# A lower bound that keeps the on-site repulsion, by freezing one spin at a time: one C–C π bond and one C–C σ bond of methyl vinyl ketone with its H6–C1–C2–C3 dihedral at 50°

Methyl vinyl ketone (C₄H₆O, SMILES C=CC(C)=O, with its heavy atoms numbered from the left), turned about its C1–C2 bond so that the dihedral H6–C1–C2–C3 is 50° (from 0°). Bond lengths in Å: C1–C2 1.33; C2–C3 1.48. We keep 4 electrons in 4 atom-centred combinations of RHF/6-31G* orbitals, and freeze the other 34. They are 1 = sp(C2→C3), 2 = sp(C3→C2), 3 = p(C1), 4 = p(C2). Only the Coulomb integrals (pp|qq) and the larger exchange integrals (pq|pq) are kept, and the mean field of the others is included in h.

H = Σ h_pq E_pq + ½ Σ (pq|rs) (E_pq E_rs − δ_qr E_ps), where E_pq = a†_p↑ a_q↑ + a†_p↓ a_q↓. It is defined by these rounded integrals, in units of 5 millihartree, with h_pq = h_qp and (pq|rs) = (qp|rs) = (rs|pq). Any others are zero.
h11 = −377, h22 = −326, h33 = −248, h44 = −342, h12 = −97, h13 = −13, h14 = 2, h23 = 4, h24 = −12, h34 = −29
(11|11) = 161, (11|22) = 104, (11|33) = 63, (11|44) = 119, (22|22) = 168, (22|33) = 49, (22|44) = 78, (33|33) = 119, (33|44) = 66, (44|44) = 119
(14|14) = 13

Proved bounds are rounded outwards, gaps and percentages come from the printed bounds, and a number after “at most” is rounded up. Means, estimates and other approximate numbers below are rounded one at a time, so a list of them can miss its exact total in the last digit, and one that shows as zero may just be small.

The aim is to bound the lowest energy E of 4 electrons from below, by an argument whose matrices have only one row for each orbital. Write n1 = E_11, T12 = E_12 + E_21 and so on, and |A|² = A†A.

## A trial state

For an upper bound use a Gutzwiller state ψ. Start from the determinant with these molecular orbitals, given as unnormalized combinations of orbitals 1 to 4:
two electrons in each of (22, 25, 0, 0) and (0, 0, 27, 50)
Expand it in occupations of the original orbitals, and multiply each term by g_p for every doubly occupied p, with g = (1, 0.75, 1, 0.4).
Summing exactly over its 16 determinants gives, for the occupations and the main hops,
⟨n1⟩ ≈ 1.01, ⟨n2⟩ ≈ 0.99, ⟨n3⟩ ≈ 0.91, ⟨n4⟩ ≈ 1.09, ⟨T12⟩ ≈ 1.98, ⟨T13⟩ ≈ 0.00, ⟨T14⟩ ≈ 0.00, ⟨T24⟩ ≈ 0.00, ⟨T34⟩ ≈ 1.80
The one-electron part of H has the mean −1546.507 and the repulsion 521.865, both rounded up, so E ≤ −1024.64.

## Dropping the fluctuations

Measure the charges from round values near their means, δn = n − (1, 1, 0.9, 1.1), and let W = ½ Σ (pp|qq) δn_p δn_q, summed over all p and q. Each exchange integral contributes ½ (pq|pq)(T_pq² − n_p − n_q) to H. Centre its square in the same way, and let
X = 6.5 T14²
Then
H − W − X = −771.53 − 11.4 n1 − 8.1 n2 − 15.8 n3 − 20.7 n4 − 97 T12 − 13 T13 + 2 T14 + 4 T23 − 12 T24 − 29 T34
Call the matrix of this one-electron operator F. Its eigenvalues, rounded down and checked exactly, are −108.26, −45.87, 7.81 and 90.31. The Coulomb matrix (pp|qq) is positive definite, so dropping W and X and filling the lowest levels gives Onsager's bound, E ≥ −771.53 − 2·108.26 − 2·45.87 = −1079.79.

That is about 55.15 below the upper bound, and ⟨W⟩ in ψ accounts for 41.18 of it, because hopping keeps the charges fluctuating:
⟨δn1²⟩ ≈ 0.43, ⟨δn2²⟩ ≈ 0.43, ⟨δn3²⟩ ≈ 0.29, ⟨δn4²⟩ ≈ 0.29

## How much on-site repulsion can be kept

The next argument can handle on-site terms ½ u_p δn_p², so take as much of them out of W as leaves the rest a sum of squares. Then Σ u_p c_p² can't exceed Σ (pp|qq) c_p c_q for any charges c that add up to zero. The tightest limits from moving one charge between two orbitals, along with the tightest for each orbital, are
u1 + u2 ≤ 121, u1 + u4 ≤ 42, u3 + u4 ≤ 106
W is smallest on a pattern of charges near c = (−3, 0, −1, 4), which gives the limit 9 u1 + u3 + 16 u4 ≤ 466.
Each unit of u_p gains about ½ ⟨δn_p²⟩, and the estimates here use unrounded values. Equal values can go up to about 17.5, for an estimated gain of 12.5. By this estimate, it is better to spend where the fluctuation is largest for its coefficient in these limits. Within the limits from every possible c, we maximize a weighted sum of the √(u_p + ū), where ū is the limit for equal values. We try weighting by the fluctuations, and then by how fast each u_p raises the next argument's bound, and keep the u with the higher bound. Tuning numerically gives
u = (14, 82, 64, 4), with an estimated gain of 30.4.
With these values, the rest of W is smallest on a pattern of charges near c = (1, −1, 1, −1), which gives the limit u1 + u2 + u3 + u4 ≤ 173.
The δn add up to zero, so eliminate δn4 from W′ = W − ½ Σ u_p δn_p² and complete the square in each of the others in turn. The weights are about 12, 12 and 3.9, all positive, so W′ ≥ 0, and dropping it leaves a Hubbard model.

## Freezing one spin at a time

Let z_p = n_p − 1 and s_pσ = 2 a†_pσ a_pσ − 1, which is ±1. Then ½ u_p z_p² = Δ_p (1 + s_p↑ s_p↓), with Δ = u/4. Following Langer and Mattis, give half of this interaction to each spin. The up electrons then move in a potential ±Δ_p that the down electrons set:
K↑ = Σ M_pq (a†_p↑ a_q↑ − ½ δ_pq), with M_pq = f_pq + δ_pq Δ_p s_p↓,
and likewise for K↓. Off the diagonal, f = F. On it, f_pp = F_pp − u_p z̄_p − μ − v_p, where z̄ = z − δn is roughly the mean of z, and μ is a chemical potential, which is tuned, and usually puts zero between the filled and empty eigenvalues of f, or near a half-filled one. The terms v_p z_p are held back to cancel ones that the squares will produce, so v is adjusted to match those, both before and after the squares are rounded. Take
Δ = (3.5, 20.5, 16, 1)
z̄ = (0, 0, −0.1, 0.1)
μ = −19
v = (−0.1, 0.1, 2, −0.2)
Then f has the diagonal (7.7, 10.8, 7.6, −1.9). The constant gains tr F + Σ Δ + ½ Σ u z̄² + μ Σ z, and becomes −771.53 − 56 + 41 + 0.34 = −786.19. So
H ≥ K↑ + K↓ − 786.19 − 0.1 z1 + 0.1 z2 + 2 z3 − 0.2 z4

For two vectors χ and φ, let C = Σ χ_p a_p↑ and B = Σ (Mφ)_p a_p↑. The s_p↓ commute with every a_q↑, so B†B + BB† is just |Mφ|², and the terms with six fermion operators cancel between these two squares:
|wC + B|² + |wC† − B†|² = w² |χ|² + |Mφ|² + w ([C†, B] + [B†, C])
If the χ and φ run over dual bases, the commutators add up to 4K↑. Since s² = 1, |Mφ|² = φ·Qφ + 2 Σ Δ_p φ_p (fφ)_p s_p↓, where Q = f² + Δ². So, dividing by 4w and adding the two spins,
K↑ + K↓ ≥ −Σ (w |χ|² + φ·Qφ/w)/2 − Σ r_p z_p, with r_p = Δ_p Σ φ_p (fφ)_p/w,
where the unlabelled sums run over the basis, and each member has its own w > 0. Call the first sum the cost. The lower triangle of Q, rounded, is
1: 9654
2: −1871, 10106
3: −645, 1683, 1340
4: 1553, −417, −239, 994

## Choosing the basis

The simplest choice makes χ = φ each orbital in turn, with w = √Q_pp. The cost is then about 98.3 + 100.5 + 36.6 + 31.5 = 266.9, which would give about −1053.1 if the terms in z still cancelled. That wastes the off-diagonal part of Q. Replacing the basis vector φ⁽ᵏ⁾ by φ⁽ᵏ⁾ − x φ⁽ʲ⁾, and χ⁽ʲ⁾ by χ⁽ʲ⁾ + x χ⁽ᵏ⁾, keeps the bases dual. To second order it is best at x = Q_jk/(w_j (w_j + w_k)), where it gains Q_jk²/(2 w_j w_k (w_j + w_k)). These are the pairs with a Q_jk that is not rounded to zero, or the twelve largest if there are more, worked out from the unrounded Q.

| j, k | x | estimated gain |
| --- | --- | --- |
| 1, 2 | −0.10 | 0.89 |
| 1, 3 | −0.05 | 0.43 |
| 1, 4 | 0.12 | 3.00 |
| 2, 3 | 0.12 | 2.81 |
| 2, 4 | −0.03 | 0.21 |
| 3, 4 | −0.10 | 0.36 |

No basis can bring the cost below the trace of √Q, which is about 259.4. That is reached when Σ w χχᵀ = √Q, so take the χ from completing squares in √Q, which to first order gives the x above. We choose the basis before the last adjustment of v, and so with a Q slightly different from the one shown. The dual vectors φ form a triangular matrix. Round it to one decimal, move entries below its diagonal by 0.1 where that lowers the cost, and drop those that gain almost nothing. The χ are then the exact duals of the φ, and are shown rounded. Each w is near √(φ·Qφ/|χ|²), and each cost (w |χ|² + φ·Qφ/w)/2 is rounded up.

| φ | χ | φ·Qφ | w | cost |
| --- | --- | --- | --- | --- |
| (1, 0, 0, 0) | (1, −0.1, −0.01, 0.101) | 9654 | 97 | 99.25 |
| (0.1, 1, 0, 0) | (0, 1, 0.1, −0.01) | 9828 | 99 | 99.64 |
| (0, −0.1, 1, 0) | (0, 0, 1, −0.1) | 1104 | 33 | 33.4 |
| (−0.1, 0, 0.1, 1) | (0, 0, 0, 1) | 758 | 28 | 27.54 |

They give r ≈ (−0.061, 0.046, 1.951, −0.179). Since |z_p| ≤ 1, what is left of Σ (v_p − r_p) z_p is at least −0.17. Hence
E ≥ −786.19 − 99.25 − 99.64 − 33.4 − 27.54 − 0.17 = −1046.19
which closes 61% of the gap between Onsager's bound and the upper bound.

## Where the slack is

The lower bound is at most 21.55 below the upper bound. Evaluating each nonnegative part in ψ shows where that slack lies.

| part | slack |
| --- | --- |
| W′, the repulsion that was dropped | 10.82 |
| X, the exchange squares | 6.49 |
| the squares of the first row | 0.76 |
| the squares of the second row | 0.36 |
| the squares of the third row | 0.66 |
| the squares of the fourth row | 2.28 |
| rounding, and the leftover terms in z | 0.18 |

## Result

So −1046.19 ≤ E ≤ −1024.64 is proved for this Hamiltonian. The window is 21.55 wide (about 108 millihartree). Diagonalizing in floating point gives E ≈ −1025.34, which isn't part of the proof.

# The same method for one C–C π bond and one C–C σ bond of methyl vinyl ketone with its H6–C1–C2–C3 dihedral at 88°

Methyl vinyl ketone (C₄H₆O, SMILES C=CC(C)=O, with its heavy atoms numbered from the left), turned about its C1–C2 bond so that the dihedral H6–C1–C2–C3 is 88° (from 0°). Bond lengths in Å: C1–C2 1.33; C2–C3 1.48. We keep 4 electrons in 4 atom-centred combinations of RHF/6-31G* orbitals, and freeze the other 34. They are 1 = sp(C2→C3), 2 = sp(C3→C2), 3 = p(C1), 4 = p(C2). Only the Coulomb integrals (pp|qq) and the larger exchange integrals (pq|pq) are kept, and the mean field of the others is included in h.

H = Σ h_pq E_pq + ½ Σ (pq|rs) (E_pq E_rs − δ_qr E_ps), where E_pq = a†_p↑ a_q↑ + a†_p↓ a_q↓. It is defined by these rounded integrals, in units of 5 millihartree, with h_pq = h_qp and (pq|rs) = (qp|rs) = (rs|pq). Any others are zero.
h11 = −380, h22 = −328, h33 = −243, h44 = −344, h12 = −95, h13 = −24, h14 = 3, h23 = 5, h24 = −17, h34 = −18
(11|11) = 160, (11|22) = 103, (11|33) = 64, (11|44) = 114, (22|22) = 167, (22|33) = 49, (22|44) = 80, (33|33) = 119, (33|44) = 64, (44|44) = 109
(14|14) = 12

The aim is to bound the lowest energy E of 4 electrons from below, by an argument whose matrices have only one row for each orbital.

## A trial state

For an upper bound use a Gutzwiller state ψ. Start from the determinant with these molecular orbitals, given as unnormalized combinations of orbitals 1 to 4:
two electrons in each of (45, 50, 3, −1) and (0, −1, 17, 50)
Expand it in occupations of the original orbitals, and multiply each term by g_p for every doubly occupied p, with g = (1, 0.75, 1, 0.3).
Summing exactly over its 36 determinants gives, for the occupations and the main hops,
⟨n1⟩ ≈ 1.03, ⟨n2⟩ ≈ 0.97, ⟨n3⟩ ≈ 0.77, ⟨n4⟩ ≈ 1.23, ⟨T12⟩ ≈ 1.97, ⟨T13⟩ ≈ 0.13, ⟨T14⟩ ≈ −0.02, ⟨T24⟩ ≈ −0.11, ⟨T34⟩ ≈ 1.69
The one-electron part of H has the mean −1538.55 and the repulsion 526.61, both rounded up, so E ≤ −1011.94.

## Dropping the fluctuations

Measure the charges from round values near their means, δn = n − (1, 1, 0.8, 1.2), and let W = ½ Σ (pp|qq) δn_p δn_q, summed over all p and q. Each exchange integral contributes ½ (pq|pq)(T_pq² − n_p − n_q) to H. Centre its square in the same way, and let
X = 6 T14²
Then
H − W − X = −767.7 − 15 n1 − 6.3 n2 − 17.5 n3 − 28.5 n4 − 95 T12 − 24 T13 + 3 T14 + 5 T23 − 17 T24 − 18 T34
Its eigenvalues, rounded down and checked exactly, are −109.8, −38.11, −10.32 and 90.91. The Coulomb matrix (pp|qq) is positive definite, so dropping W and X and filling the lowest levels gives Onsager's bound, E ≥ −767.7 − 2·109.8 − 2·38.11 = −1063.52.

That is about 51.58 below the upper bound, and ⟨W⟩ in ψ accounts for 39.01 of it, because hopping keeps the charges fluctuating:
⟨δn1²⟩ ≈ 0.43, ⟨δn2²⟩ ≈ 0.43, ⟨δn3²⟩ ≈ 0.26, ⟨δn4²⟩ ≈ 0.26

## How much on-site repulsion can be kept

The next argument can handle on-site terms ½ u_p δn_p², so take as much of them out of W as leaves the rest a sum of squares. Then Σ u_p c_p² can't exceed Σ (pp|qq) c_p c_q for any charges c that add up to zero. The tightest limits from moving one charge between two orbitals, along with the tightest for each orbital, are
u1 + u4 ≤ 41, u2 + u4 ≤ 116, u3 + u4 ≤ 100
W is smallest on a pattern of charges near c = (−3, 0, −1, 4), which gives the limit 9 u1 + u3 + 16 u4 ≤ 439.
Equal values can go up to about 16.9, for an estimated gain of 11.6. Tuning numerically gives
u = (12, 98, 38, 16), with an estimated gain of 30.6.
The δn add up to zero, so eliminate δn4 from W′ = W − ½ Σ u_p δn_p² and complete the square in each of the others in turn. The weights are about 6.5, 0.85 and 5.6, all positive, so W′ ≥ 0, and dropping it leaves a Hubbard model.

## Freezing one spin at a time

Take
Δ = (3, 24.5, 9.5, 4)
z̄ = (0, 0, −0.2, 0.2)
μ = −26
v = (−0.3, 0, 4.6, −1.3)
Then f has the diagonal (11.3, 19.7, 11.5, −4.4). The constant gains tr F + Σ Δ + ½ Σ u z̄² + μ Σ z, and becomes −767.7 − 67.3 + 41 + 1.08 = −792.92. So
H ≥ K↑ + K↓ − 792.92 − 0.3 z1 + 4.6 z3 − 1.3 z4

The lower triangle of Q, rounded, is
1: 9747
2: −3116, 10327
3: −1076, 2742, 1148
4: 2068, −635, −285, 657

## Choosing the basis

The simplest choice makes χ = φ each orbital in turn, with w = √Q_pp. The cost is then about 98.7 + 101.6 + 33.9 + 25.6 = 259.8, which would give about −1052.7 if the terms in z still cancelled. That wastes the off-diagonal part of Q. These are the pairs with a Q_jk that is not rounded to zero, or the twelve largest if there are more, worked out from the unrounded Q.

| j, k | x | estimated gain |
| --- | --- | --- |
| 1, 2 | −0.16 | 2.42 |
| 1, 3 | −0.08 | 1.31 |
| 1, 4 | 0.17 | 6.79 |
| 2, 3 | 0.20 | 8.06 |
| 2, 4 | −0.05 | 0.61 |
| 3, 4 | −0.14 | 0.78 |

No basis can bring the cost below the trace of √Q, which is about 237.5. That is reached when Σ w χχᵀ = √Q, so take the χ from completing squares in √Q, which to first order gives the x above.

| φ | χ | φ·Qφ | w | cost |
| --- | --- | --- | --- | --- |
| (1, 0, 0, 0) | (1, −0.2, −0.04, 0.2) | 9747 | 95 | 102.68 |
| (0.2, 1, 0, 0) | (0, 1, 0.2, 0) | 9471 | 95 | 99.25 |
| (0, −0.2, 1, 0) | (0, 0, 1, 0) | 464 | 22 | 21.55 |
| (−0.2, 0, 0, 1) | (0, 0, 0, 1) | 220 | 15 | 14.84 |

They give r ≈ (−0.26, −0.06, 4.53, −1.33). Since |z_p| ≤ 1, what is left of Σ (v_p − r_p) z_p is at least −0.2. Hence
E ≥ −792.92 − 102.68 − 99.25 − 21.55 − 14.84 − 0.2 = −1031.44
which closes 62% of the gap between Onsager's bound and the upper bound.

## Where the slack is

The lower bound is at most 19.50 below the upper bound.

| part | slack |
| --- | --- |
| W′, the repulsion that was dropped | 8.40 |
| X, the exchange squares | 5.95 |
| the squares of the first row | 1.31 |
| the squares of the second row | 1.08 |
| the squares of the third row | 1.93 |
| the squares of the fourth row | 0.61 |
| rounding, and the leftover terms in z | 0.21 |
| rounding of the total and of the rows above | 0.01 |

## Result

So −1031.44 ≤ E ≤ −1011.94 is proved for this Hamiltonian. The window is 19.50 wide (about 98 millihartree). Diagonalizing in floating point gives E ≈ −1012.99, which isn't part of the proof.